Weighted clusters for the spin-1 XXZ model on the triangular lattice, Δ = 1.5

Spins 1 sit on the infinite triangular lattice. Its 2D cell has one site (A), and A(1,0) is A shifted by (1,0) cells. Each cell's three bonds are equivalent, with J = 1: A–A(1,0), A–A(0,1), A–A(1,−1).
H = Σ J (SˣᵢSˣⱼ + SʸᵢSʸⱼ + Δ SᶻᵢSᶻⱼ) counts each bond once, with Δ = 1.5 and ħ = 1. Bound the ground-state energy per site, e.

Bounds are rounded outwards (lower ones down, upper ones up), and the levels in the term-by-term sum down. Gaps and percentages come from the printed numbers.

Let t be the mean of ⟨SˣSˣ + SʸSʸ⟩ over the bonds and z that of ⟨SᶻSᶻ⟩ over the bonds. Then e = 3t + 4.5 z. One bond splits by its total Sᶻ, with levels −0.75 ± √2.5625, −1.5, −1, 1, 1.5. Term by term, e ≥ −3 × 2.3508 = −7.0524.

Any state bounds e from above. These repeat a unit along the given cell vectors, perhaps with commuting or disjoint gates on top, so that interval arithmetic can evaluate them on the infinite lattice.
optimized unit | repeated by | e ≤
three unentangled spins | (1,1) (1,−2) | −1.9 + 10⁻⁶
three spins with 9 commuting gates exp(−iθSᶻSᶻ), one a bond, in local axes | (1,1) (1,−2) | −2.1475
one 10-site and one 8-site cluster | (4,−2) (1,4) | −2.0832
one 10-site and one 8-site cluster joined by four 3-site and two 2-site gates | (3,0) (3,−6) | −2.1690

For Anderson's cluster bound, spread one cell's total couplings, 3 for t and 4.5 for z, over the matching terms in a cluster, to make an operator W. Averaged over its symmetry copies, ⟨W⟩ = e in the ground state, so e ≥ λ for its lowest eigenvalue λ. The weights can be tuned, and other terms added with weights that cancel over equivalent places, since neither changes that average. These are five of 21 clusters tried with tuned weights, each the best trade-off of bound and simplicity in its size range, except III, picked as a weaker contrast:
I, a bond with two of its eight neighbours: A, A(1,0), A(0,1), A(1,−1)
II, a triangle with two of its nine neighbours: A, A(1,0), A(0,1), A(1,1), A(1,−1)
III, a bond with two of its eight neighbours and two further sites: A, A(1,0), A(−1,0), A(2,0), A(−2,0), A(3,0)
IV, A with its six neighbours: A, A(1,0), A(−1,0), A(0,1), A(0,−1), A(1,−1), A(−1,1)
V, A with its six neighbours and two further sites: A, A(−1,0), A(0,−1), A(−1,1), A(1,0), A(0,1), A(1,−1), A(1,−2), A(−1,2)

The table has certified lower bounds on e, with the number of free weights in brackets. The gap is from a row's best bound to the best trial state's energy, relative to that energy's magnitude, 2.1690.
cluster | sites | bonds | equal weights | tuned weights | added one- and two-site terms | added three-site terms | gap | seconds
I | 4 | 5 | −3.5643 | −2.8937 (2) | −2.8086 (4) | −2.8003 (6) | 29% | 0.4
II | 5 | 7 | −3.1060 | −2.6907 (6) | −2.6625 (11) | −2.6500 (29) | 22% | 0.7
III | 6 | 5 | −5.3787 | −5.2626 (4) | −5.2620 (14) | −5.2618 (46) | 143% | 1
IV | 7 | 12 | −2.9764 | −2.4307 (2) | −2.4304 (4) | −2.4120 (11) | 11% | 1
V | 9 | 16 | −2.8003 | −2.4240 (8) | −2.3802 (27) | not run | 9.7% | 12
On V, tuned weights close 60% of the gap from −2.8003 and added one- and two-site terms 6.9%. The 5 sites of II beat the 6 of III by 2.6118.

Number the sites of IV from 1 to 7. Each row's terms share its weight evenly.
for | terms | equal weight | mean in a ground state of that W | tuned weight
t | 1–2, 1–3, 1–4, 1–5, 1–6, 1–7 | 1.5 | −0.280 | 2.156
t | 2–4, 2–6, 3–5, 3–7, 4–7, 5–6 | 1.5 | −0.547 | 0.844
z | 1–2, 1–3, 1–4, 1–5, 1–6, 1–7 | 2.25 | −0.085 | 3.186
z | 2–4, 2–6, 3–5, 3–7, 4–7, 5–6 | 2.25 | −0.686 | 1.314
Equal weights let z be −0.686 on 2–4 but −0.085 on the equivalent 1–2. Tuning gives these two terms the weights 0.22 and 0.53, and both means become −0.282 in a mixture of the tuned W's lowest states. For total Sᶻ = 0, 1, 2, 3, 4, W's lowest levels are −2.4308, −2.4083, −2.4305, −2.4304, −2.3203, and no other sector goes below the least of them. With these rounded weights, interval Cholesky factorization proves W ≥ −2.4308, so e ≥ −2.4308. The table's −2.4307 comes from a separate certificate, with the weights tuned to seven decimals.

The best lower bound is the table's entry for V with added one- and two-site terms, whose certificate isn't printed. So −2.3802 ≤ e ≤ −2.1690, which is 0.2690 to 0.4802 below the unentangled state's −1.9. Diagonalizing 9 sites with periods (3,0) (0,3) gives an uncertified −2.3710.
uncertified mean | optimum of cluster V | best trial state | difference × coefficient in e
t | −0.3856 | −0.3153 | 0.2109
z | −0.2719 | −0.2718 | 0.0005
The last column adds up to 0.2114, which differs from cluster V's gap of 0.2112 owing to rounding.

Retuning cluster IV, without added terms, at other values of Δ gives these bounds, beside its uncertified means:
Δ | e ≥ | t | z
0 | −1.6377 | −0.55 | −0.10
0.5 | −1.7921 | −0.54 | −0.12
1 | −2.0393 | −0.45 | −0.23
2 | −2.8764 | −0.34 | −0.31
2.5 | −3.3456 | −0.32 | −0.32
3.5 | −4.3063 | −0.30 | −0.32
Used as a trial state at another Δ, the original ground state has energy e + (3z)(Δ − 1.5), which can't be below that row's bound. Since e ≤ −2.1690, Δ = 3.5 gives z ≥ (−4.3063 + 2.1690)/6 ≥ −0.357 and Δ = 0.5 gives z ≤ (−1.7921 + 2.1690)/(−3) ≤ −0.125.